Frustrating spins 1/2 on a ring of 7 with one edge capped

All 8 sites have spin s = 1/2. H = Σ J Sᵢ·Sⱼ over 9 bonds:
J = 2 on 1–2, 1–8, 3–4, 4–5, 6–7
J = −1 on 1–7, 5–6
J = x on 2–3, 2–8
As x rises from 0, bound the first point x* at which the ground state's total spin changes.

Bounds are rounded outwards (lower ones down, upper ones up), and the intercepts and slopes of the states' lines are rounded up. Percentages come from the printed bounds.

Write H = A + xB. For x ≤ 0, Lieb–Mattis applies to the sublattices {1,4,7} and {2,3,5,6,8}, of spins 3×1/2 = 3/2 and 5×1/2 = 5/2, so S = 1. Let E be the lowest energy with S = 1, and F that of the other 4 sectors. Certified diagonalization (<0.1 s) gives, at x = 0:
S | multiplets | energy ≥ | slope ⟨B⟩ ≤
0 | 14 | −5.565 | −0.082
1 | 28 | −5.604 | 0.364
2 | 20 | −3.715 | 0.357
3 | 7 | −0.946 | 0.424
4 | 1 | 1.999 | 0.501

Split B into solvable pieces, with S(…) summing spins:
  S₂·S(3,8) ≥ −(1/2)×(1 + 1) = −1
So B ≥ −1. By Weyl, F ≥ −5.565 − x while E's state at x = 0 gives E ≤ −5.603 + 0.364x, so x* ≥ 0.038/1.364 ≥ 0.0278.

E and F are concave, so they lie above their chords and below their states' lines ⟨A⟩ + x⟨B⟩. The spin holds while one of E's lines is under F's chords, and has changed once one of F's lines is under E's chords. A coarse scan first finds the spin changed at x = 0.5, so start there.
x = 0.5: E ≥ −5.433 with line −5.591 + 0.319x, and F ≥ −5.635 (S = 0) with line −5.532 − 0.204x.
  −5.603 + 0.364x minus F's chord is −0.038 at 0 and 0.214 at 0.5, so x* ≥ 0.5×0.038/0.252 ≥ 0.075.
  S = 0's line from x = 0, −5.564 − 0.082x, minus E's chord is 0.04 at 0 and −0.172 at 0.5, so x* ≤ 0.5×0.04/0.212 ≤ 0.095.
x = 0.08: E ≥ −5.5751 with line −5.6036 + 0.3581x, and F ≥ −5.5715 (S = 0) with line −5.5635 − 0.0991x.
  [0, 0.08] is safe: at worst, at 0.08, −5.574 < −5.572.
  −5.6036 + 0.3581x minus F's chord is −0.003452 at 0.08 and 0.21045 at 0.5, so x* ≥ 0.08 + 0.42×0.003452/0.213902 ≥ 0.0867.
  −5.5635 − 0.0991x minus E's chord is 0.003672 at 0.08 and −0.18005 at 0.5, so x* ≤ 0.08 + 0.42×0.003672/0.183722 ≤ 0.0884.
x = 0.089: E ≥ −5.5718 with line −5.6035 + 0.3574x, and F ≥ −5.5724 (S = 0) with line −5.5633 − 0.1011x.
  −5.6036 + 0.3581x minus F's chord is −0.003452 at 0.08 and 0.0006709 at 0.089, so x* ≥ 0.08 + 0.009×0.003452/0.0041229 ≥ 0.08753.
  −5.5635 − 0.0991x minus E's chord is 0.003672 at 0.08 and −0.0005199 at 0.089, so x* ≤ 0.08 + 0.009×0.003672/0.0041919 ≤ 0.08789.
x = 0.0877: E ≥ −5.5723 with line −5.6036 + 0.3575x, and F ≥ −5.5723 (S = 0) with line −5.5634 − 0.1008x.
  −5.6036 + 0.3575x minus F's chord is −0.0035 at 0.08 and 0.00005275 at 0.0877, so x* ≥ 0.08 + 0.0077×0.0035/0.00355275 ≥ 0.08758.
  −5.5634 − 0.1008x minus E's chord is 0.00005984 at 0.0877 and −0.0005712 at 0.089, so x* ≤ 0.0877 + 0.0013×0.00005984/0.00063104 ≤ 0.08783.

So 0.08758 ≤ x* ≤ 0.08783. The width is 0.29% of the lower end, and Weyl's bound reached 32% of that end. To first order in x, S = 0 would cross at (−5.565 + 5.604)/(0.364 + 0.082) ≈ 0.0874. Classical spins start to cant near 0.245. Further diagonalization finds a ground state with S = 0 at x = 0.088, 0.5, 1, 1.5, 2, 3, 5 and 10.